A renormalized lower bound for the XZ chain in a field

Each site n ∈ ℤ has a spin ½, with Pauli matrices Xₙ, Yₙ, Zₙ, and

H = Σₙ [−XₙXₙ₊₁ + 0.5 ZₙZₙ₊₁ − 0.25 Zₙ].

Bound the ground-state energy per site, e, by consistent marginals that a matrix-product tensor compresses.

Bounds are rounded outwards (lower ones down, upper ones up). Gaps come from the printed numbers.

Take the matrix-product state with A(↑) = [[12, −4], [4, −1]] and A(↓) = [[11, 4], [−4, −2]]. On the entries 11, 12, 22 of a symmetric M, its transfer map M → ΣAMAᵀ is [[265, −8, 32], [4, −66, −4], [32, 8, 5]], with leading eigenvalue 268.81. Contracting with the left and right fixed points [[0.892, −0.009], [−0.009, 0.108]] and [[0.892, 0.009], [0.009, 0.108]] (shown rounded) gives ⟨XₙXₙ₊₁⟩ = 0.9367, ⟨ZₙZₙ₊₁⟩ = −0.2328 and ⟨Zₙ⟩ = 0.0698, so e ≤ −1.0705. Bond dimension χ = 16 gives e ≤ −1.071700. The best product state found has −1.010417, which puts the correlation energy at about 0.061283. Gaps to −1.071700, in brackets below, are fractions of that.

Minimizing the energy over density matrices of a window whose left and right marginals agree gives e ≥ −1.50001 on 2 sites (699%), −1.129 on 3 (94%), −1.122 on 4 (82%), −1.085 on 5 (22%), −1.083 on 6 (18%), −1.0766 on 7 (8.0%) and −1.0745 on 8 (4.6%), the last in 9 s.

Beyond six sites, keep only ω = (1⊗W⊗1)ρ(1⊗W⊗1)ᵀ, of side 4χ², where W sends the inner spins to the product of their matrices: ↑↑ → [[128, −44], [44, −15]], ↑↓ → [[148, 56], [48, 18]], ↓↑ → [[148, −48], [−56, 18]], ↓↓ → [[105, 36], [−36, −12]], and so on. If R and L multiply in one more spin's matrix on the right and on the left, the next length's ω′ ⪰ 0 has tr_right ω′ = (1⊗R)ω(1⊗R)ᵀ and tr_left ω′ = (L⊗1)ω(L⊗1)ᵀ. The state is also averaged over the rotation by π about z, which the six-site ρ must respect. The true state meets all these conditions whatever the tensor, so each entry below is a lower bound on e. A column ends when it stalls, closes the gap or grows costly.

sites | side of ρ | the tensor above | a χ = 3 tensor with energy −1.071652 | a χ = 4 tensor with energy −1.071683
8 | 256 | −1.0750 (5.4%), 0.09 s | −1.0745 (4.6%), 0.2 s | −1.0745 (4.6%), 2 s
12 | 4096 | −1.0744 (4.4%), 0.1 s | −1.07214 (0.72%), 0.8 s | −1.07206 (0.59%), 8 s
16 | 65536 | −1.0744 (4.4%), 0.2 s | −1.07193 (0.38%), 1 s | −1.07182 (0.20%), 14 s
24 | 2²⁴ | not run | −1.07190 (0.33%), 3 s | −1.071784 (0.14%), 31 s
32 | 2³² | not run | −1.07190 (0.33%), 4 s | not run

Compression leaves a gap of 0.000084 at best in this table, 33 times smaller than the 0.002800 of eight full sites. A random χ = 2 tensor gives −1.0788 (12%) on 12 sites. Altogether −1.071784 ≤ e ≤ −1.071700. The lower bound comes from the table's entry for 24 sites and χ = 4, and the upper from the state with χ = 16, by separate certificates that are not printed.

uncertified mean | optimum on 24 sites, χ = 4 | a trial state of large χ
XₙXₙ₊₁ | 0.9305 | 0.9310
ZₙZₙ₊₁ | −0.2498 | −0.2487
Zₙ | 0.0653 | 0.0654